Saturation field of competing exchange on the maple-leaf lattice, J = (0.8, −1, 0.5)

Spins 1/2 sit on the infinite maple-leaf lattice (3⁴.6). Its 2D cell has six sites (A1 to A6), and A4(0,−1) is A4 shifted by (0,−1) cells. Each cell's 15 bonds form three symmetry classes:
class 1, J₁ = 0.8: A1–A2, A1–A5, A2–A5, A3–A4, A3–A6, A4–A6 (making triangles)
class 2, J₂ = −1: A1–A4(0,−1), A2–A6, A3–A5(−1,0) (making dimers)
class 3, J₃ = 0.5: A1–A3(1,0), A1–A6(0,−1), A2–A3, A2–A4(0,−1), A4–A5(−1,0), A5–A6 (making hexagons)
H = Σ J Sᵢ·Sⱼ − h Σ Sᶻᵢ counts each bond once, with ħ = 1. Bound h*, the least h at which the fully polarized state is a ground state.

Bounds are rounded outwards (lower ones down, upper ones up). Gaps come from the printed bounds.

Let p₁, p₂, p₃ average the singlet projector Π = 1/4 − S·S by class, and n average ν = 1/2 − Sᶻ. A cell's energy exceeds the polarized state's by −4.8 p₁ + 3p₂ − 3p₃ + 6hn. Since 0 ≤ Πᵢⱼ ≤ νᵢ + νⱼ, and the antiferromagnetic couplings sum to 2.6 at A1, h* ≤ 2.6.

Give a magnon, or one flipped spin, the amplitudes u = −2, −5, 6, −2, 6, −5 on A1, A2, A3, A4, A5, A6, changing sign with each step along the second axis. A bond's Π is then (Δu)²/2, and by class Σ(Δu)² is 2 × 3² + 2 × 8² + 2 × 11² = 388, 16 and 2 × 7² + 2 × 8² + 2 × 11² = 468. So h* ≥ (0.8 × 388 − 16 + 0.5 × 468)/(2 × 130) = 1321/650 > 2.032.

This optimized state lies below the polarized one for h under its entry, by interval arithmetic.
state | h* ≥
one magnon, with Bloch phases (120°, 120°) per cell | 2.066
A search for compact bound states of two, three or four magnons found none that beats one magnon.

Spread the coefficients of −4.8 p₁ + 3p₂ − 3p₃ + 6hn over a cluster to make an operator W, perhaps with added terms whose weights cancel over equivalent places. If W ≥ 0, then summing its symmetry copies shows that no state lies below the polarized one, so h* ≤ h. Here is one of 12 clusters tried with tuned weights, the best trade-off of bound and simplicity in its size range:
I, A1 with three of its five neighbours: A1, A3(1,0), A5, A2
The table has the best h at which a search by Newton's method certified each, to 0.001, with the number of free weights in brackets.
cluster | sites | equal weights | tuned weights | added pair terms | added three-site terms | gap relative to 2.066 | seconds
I | 4 | 2.820 | 2.067 (5) | 2.067 (9) | 2.067 (11) | 0.048% | 0.2

At h = 2.07, number the sites of I from 1 to 4 and share out these weights evenly:
Π, class 1, total −4.8: −0.445 over 1–3; −2.178 over 1–4; −2.177 over 3–4
Π, class 2, total 3: 3 over 2–3
Π, class 3, total −3: −3 over 1–2
ν, total 12.42: 4.772 over 1; 2.604 over 2; 1.772 over 3; 3.272 over 4
With 1 to 4 flipped spins, W's lowest levels are 0.0055, 0.39, 4.0, 12. Interval Cholesky factorization proves W ≥ 0.0055 outside the polarized state, where it vanishes, so h* ≤ 2.07. The table's 2.067 comes from a separate certificate at that h, with the weights tuned to seven decimals.

The best upper bound is the table's entry for I with tuned weights, whose certificate isn't printed. So 2.066 ≤ h* ≤ 2.067. The two sides are only 0.001 apart.